The magnetization curve of the spin-½ XXZ sawtooth chain

Each cell n ∈ ℤ has spins aₙ and bₙ of length ½ (ħ = 1), and

H = H₀ − h Sᶻ_total, with H₀ = Σₙ [aˣₙbˣₙ + aʸₙbʸₙ + bˣₙaˣₙ₊₁ + bʸₙaʸₙ₊₁ + 3 (aᶻₙbᶻₙ + bᶻₙaᶻₙ₊₁) + 0.5 (aˣₙaˣₙ₊₁ + aʸₙaʸₙ₊₁) + 1.5 aᶻₙaᶻₙ₊₁].

Bound M, the ground state's Sᶻ per cell, for h ≥ 0.

Bounds on energies, M and h are rounded outwards (lower ones down, upper ones up). Widths come from the printed bounds.

Let e(h) be the ground-state energy per cell. At h = 4.4, the translates of

K = aˣ₁bˣ₁ + aʸ₁bʸ₁ + bˣ₁aˣ₂ + bʸ₁aʸ₂ + 3 aᶻ₁bᶻ₁ + 3 bᶻ₁aᶻ₂ + 0.5 (aˣ₁aˣ₂ + aʸ₁aʸ₂) + 1.5 aᶻ₁aᶻ₂ − 2.2 aᶻ₁ − 2.2 aᶻ₂ − 4.4 bᶻ₁

add up to H. The sectors of K begin at 6.275 for total Sᶻ = −3/2 (1 state), −1.274 for −½ (3), −2.825 for ½ (3) and −2.525 for 3/2 (1). So e(4.4) ≥ −2.825.

Below, L ≤ e comes in the same way from clusters of up to eleven spins, with optimized weights. These are separate certificates, which are not printed, and L(4.4) = −2.7263 improves on the bound from K. A matrix-product state with ⟨H₀⟩ ≤ ε and magnetization m (both rounded safely) gives e ≤ U = ε − hm, rounded up. Reversing all spins shows that M ≥ 0 for h > 0. A ground state at h is a trial state at h′, so (h′ − h)M ≤ U(h) − L(h′), and the best h′ on each side gives the last column. A cluster certificate proves M = 1 for h > 5.001.

h | ε | m | U | L | proved M
0 | −1.3834 | 0 | −1.3834 | −1.3931 | within ±0.044
0.4 | −1.3724 | 0.038 | −1.3876 | −1.401 | 0 to 0.11
0.8 | −1.3378 | 0.0958 | −1.4144 | −1.429 | 0.03 to 0.16
1.2 | −1.2813 | 0.1523 | −1.464 | −1.477 | 0.08 to 0.22
1.6 | −1.2007 | 0.2098 | −1.5363 | −1.549 | 0.14 to 0.28
2 | −1.0901 | 0.2711 | −1.6323 | −1.645 | 0.20 to 0.33
2.4 | −0.9284 | 0.3443 | −1.7547 | −1.7638 | 0.27 to 0.43
2.8 | −0.52236 | 0.5 | −1.92236 | −1.92296 | 0.39 to 0.51
3.2 | −0.52236 | 0.5 | −2.12236 | −2.12321 | 0.4985 to 0.5027
3.6 | −0.5223 | 0.5 | −2.3223 | −2.3237 | 0.4991 to 0.5050
4 | −0.5223 | 0.5 | −2.5223 | −2.5245 | 0.499 to 0.510
4.4 | −0.5223 | 0.5 | −2.7223 | −2.7263 | 0.49 to 0.63
4.8 | 0.4335 | 0.7082 | −2.9658 | −2.9706 | 0.59 to 0.90
5.2 | 1.875 | 1 | −3.325 | −3.325 | 1

The trial energy −0.52236 − 0.5h exceeds L(2.8) by at most 0.0006 and L(4.4) by at most 0.00394, so 0.5 − 0.0006/(h − 2.8) ≤ M ≤ 0.5 + 0.00394/(4.4 − h) in between. For 3.2 ≤ h ≤ 4, this keeps M within 0.498 to 0.510, where 1/2 is 1/2 of saturation. The trial state at h = 2.8 has, averaged over n, ⟨aᶻₙ⟩ = 0.059, ⟨bᶻₙ⟩ = 0.441, ⟨aˣₙbˣₙ + aʸₙbʸₙ⟩ = −0.105, ⟨bˣₙaˣₙ₊₁ + bʸₙaʸₙ₊₁⟩ = −0.105, ⟨aᶻₙbᶻₙ⟩ = 0.0001, ⟨bᶻₙaᶻₙ₊₁⟩ = 0.0001, ⟨aˣₙaˣₙ₊₁ + aʸₙaʸₙ₊₁⟩ = −0.063 and ⟨aᶻₙaᶻₙ₊₁⟩ = −0.187.

At h = 3.6, the rows 2.8 and 4.4 give (−1.92296 + 2.3223)/0.8 ≤ M ≤ (−2.3223 + 2.7263)/0.8. That interval depends on the cluster (a run of sites in the order a₁, b₁, a₂, …) as follows.

best of up to three clusters of each length, by the sum of both L | L(2.8) | L(4.4) | M(3.6) | width, as a part of saturation | time
a₁b₁a₂ | −2.06 | −2.825 | 0.32 to 0.63 | 31% | 0.04 s
a₁…b₂ | −2.028 | −2.82501 | 0.36 to 0.63 | 27% | 0.07 s
a₁…a₃ | −1.967 | −2.749 | 0.444 to 0.534 | 9.0% | 0.1 s
a₁…b₃ | −1.948 | −2.748 | 0.467 to 0.533 | 6.6% | 0.1 s
a₁…a₄ | −1.9238 | −2.7318 | 0.498 to 0.512 | 1.4% | 0.2 s
a₁…b₄ | −1.9237 | −2.7318 | 0.498 to 0.512 | 1.4% | 0.4 s
a₁…a₅ | −1.9235 | −2.7286 | 0.4985 to 0.5079 | 0.94% | 1 s
a₁…b₅ | −1.9235 | −2.7285 | 0.4985 to 0.5078 | 0.93% | 5 s
first table (up to 11 spins) | −1.92296 | −2.7263 | 0.4991 to 0.5050 | 0.59% | 9 s

The rounded table can't prove an exactly flat plateau, but it limits how wide one can be. A state of magnetization M has ⟨H₀⟩ ≥ L + hM for every row of the first table. To be a ground state it must lie at or below every trial energy, which is possible only between the fields listed here for chosen values of M.

M | ⟨H₀⟩ ≥ | lowest h | highest h
0 | −1.3931 | 0 | (−1.3724 + 1.3931)/0.038 ≤ 0.55
1/2 | −0.52296 | (−0.52296 + 0.9284)/(0.5 − 0.3443) ≥ 2.60 | (0.4335 + 0.52296)/(0.7082 − 0.5) ≤ 4.60